Handy–Bessis bounds for the potential 2r² + 4r⁴ inside a hard wall at r = 1 (two dimensions, ℓ = 1)

A particle in two dimensions has H = p² + V(r) inside a hard wall at r = 1, with V = 2r² + 4r⁴ and ħ = 2m = 1. Its angular momentum is ℓ = 1. Bound the lowest level of this sector, E₀.

Bounds, including derived ones, are rounded outwards (lower ones down, upper ones up). Widths come from the printed numbers.

The reduced radial function u obeys −u″ + Uu = Eu, with U = 0.75r⁻² + 2r² + 4r⁴, and vanishes at the origin like r^(3/2). The lowest state has no node, so μₜ = ∫rᵗ Gu dr, with G = r^(3/2), are the moments of a positive measure. For a test function Gh, (H − E)Gh = GR with
  R = −h″ − 3r⁻¹h′ + (4r⁴ + 2r² − E)h.
At E = E₀, ∫GRu dr = −σh(1), where σ = r^(3/2) |u′| at r = 1. Taking h = rᵗ gives
  4μₜ₊₄ + 2μₜ₊₂ − Eμₜ − t(t + 2)μₜ₋₂ + σ = 0
With μ₀ = 1, in terms of E, μ₁, μ₋₁, μ₂, μ₃ and μ₄,
  σ = E − 2μ₂ − 4μ₄
  μ₅ = −0.25E + 0.25Eμ₁ + 0.75μ₋₁ + 0.5μ₂ − 0.5μ₃ + μ₄
  μ₆ = 2 − 0.25E + 0.5μ₂ + 0.25Eμ₂ + 0.5μ₄
  μ₇ = −0.125E + 3.75μ₁ − 0.125Eμ₁ − 0.375μ₋₁ + 0.25μ₂ + 0.25μ₃ + 0.25Eμ₃ + 0.5μ₄

Their Hankel matrix must be positive, also when weighted by r⁻¹ − 1. For instance,
  μ₃μ₅ − μ₄² = −0.25Eμ₃ + 0.25Eμ₁μ₃ + 0.5μ₂μ₃ − 0.5μ₃² + μ₃μ₄ + 0.75μ₃μ₋₁ − μ₄² ≥ 0
Where that fails, some h has R > 0 and is not negative at a wall, which the integral above forbids at E₀. At E = 13,
  h = r² − 6r + 5.02
  h′ = 2r − 6
  h″ = 2
  R = 4r⁶ − 24r⁵ + 22.08r⁴ − 12r³ − 2.96r² + 78r − 73.26 + 18r⁻¹
R is positive for 0 < r < 1, with minimum 0.19 at r ≈ 0.507. As h > 0 too, the local energy E + R/h exceeds E, and E₀ > 13 (Barta).
At E = 15,
  h = −r⁴ + 5r³ − 6r² − 1.1r + 3.103
  h′ = −4r³ + 15r² − 12r − 1.1
  h″ = −12r² + 30r − 12
  R = −4r⁸ + 20r⁷ − 26r⁶ + 5.6r⁵ + 15.412r⁴ − 77.2r³ + 120.206r² − 58.5r + 1.455 + 3.3r⁻¹
R is positive for 0 < r < 1, with minimum 0.032 at r ≈ 0.534. Also h > 0, so E₀ > 15.
At E = 16.2,
  h = r⁴ − 4.5r³ + 5.7r² − r − 1.199
  h′ = 4r³ − 13.5r² + 11.4r − 1
  h″ = 12r² − 27r + 11.4
  R = 4r⁸ − 18r⁷ + 24.8r⁶ − 13r⁵ − 9.596r⁴ + 70.9r³ − 118.738r² + 83.7r − 26.1762 + 3r⁻¹
R is positive for 0 < r < 1, with minimum 0.0072 at r ≈ 0.347. Here h(1) = 0.001, and h changes sign just inside the wall. Kept only where h < 0, so that hR < 0, the test function is a trial state of energy below E, so E₀ < 16.2.
The table has the best bounds found as more moments are used, each with an exactly checked h. Diagonalization guides the search for E. The interval's width is relative to the first excitation energy in this sector, E₁ − E₀ ≈ 34.7.

moments up to | matrix size | E₀ | width | seconds
r⁴ | 3 | ≥ −1 | — | 0.1
r⁶ | 4 | ≥ 13.7 | — | 0.07
r⁸ | 5 | [15.3, 16.15] | 0.024 | 0.09
r¹⁰ | 6 | [15.897, 15.929] | 9.2×10⁻⁴ | 0.1
r¹² | 7 | [15.9067, 15.90769] | 2.9×10⁻⁵ | 0.1
r¹⁴ | 8 | [15.907351, 15.907369] | 5.2×10⁻⁷ | 0.2
r¹⁶ | 9 | [15.9073574, 15.9073576] | 5.8×10⁻⁹ | 0.2

With moments up to r⁸: without the matrix weighted by r⁻¹ − 1, only E₀ ≥ 6 is found.

E₀ is concave in the coefficient of r⁴ in V, with slope ⟨r⁴⟩. The same method gives E₀ ≥ 15.768259 at 3 and E₀ ≥ 16.045444 at 5. The chords to E₀ ≤ 15.9073576 at 4 put ⟨r⁴⟩ in [0.1380, 0.1391], and diagonalization gives 0.1386.

Let E* be the lowest level for ℓ = 2. With test functions r^(5/2) h,
  R = −h″ − 5r⁻¹h′ + (4r⁴ + 2r² − E)h
  4μₜ₊₄ + 2μₜ₊₂ − Eμₜ − t(t + 4)μₜ₋₂ + σ = 0
  σ = E − 2μ₂ − 4μ₄
  μ₅ = −0.25E + 0.25Eμ₁ + 1.25μ₋₁ + 0.5μ₂ − 0.5μ₃ + μ₄
  μ₆ = 3 − 0.25E + 0.5μ₂ + 0.25Eμ₂ + 0.5μ₄
At E = 25,
  h = r² − 2.6r + 1.603
  h′ = 2r − 2.6
  h″ = 2
  R = 4r⁶ − 10.4r⁵ + 8.412r⁴ − 5.2r³ − 21.794r² + 65r − 52.075 + 13r⁻¹
R is positive for 0 < r < 1, with minimum 0.089 at r ≈ 0.608. Also h > 0, so E* > 25.
At E = 28.14,
  h = r⁴ − 3.55r³ + 3.87r² − 0.787r − 0.5329
  h′ = 4r³ − 10.65r² + 7.74r − 0.787
  h″ = 12r² − 21.3r + 7.74
  R = 4r⁸ − 14.2r⁷ + 17.48r⁶ − 10.248r⁵ − 22.5316r⁴ + 98.323r³ − 141.9676r² + 96.69618r − 31.444194 + 3.935r⁻¹
R is positive for 0 < r < 1, with minimum 0.0013 at r ≈ 0.780. Here h(1) = 0.0001, and h changes sign just inside the wall, so E* < 28.14.
Moments up to r¹⁶ put E* in [27.9726018, 27.9726025], and E* − E₀ in [12.0652442, 12.0652451].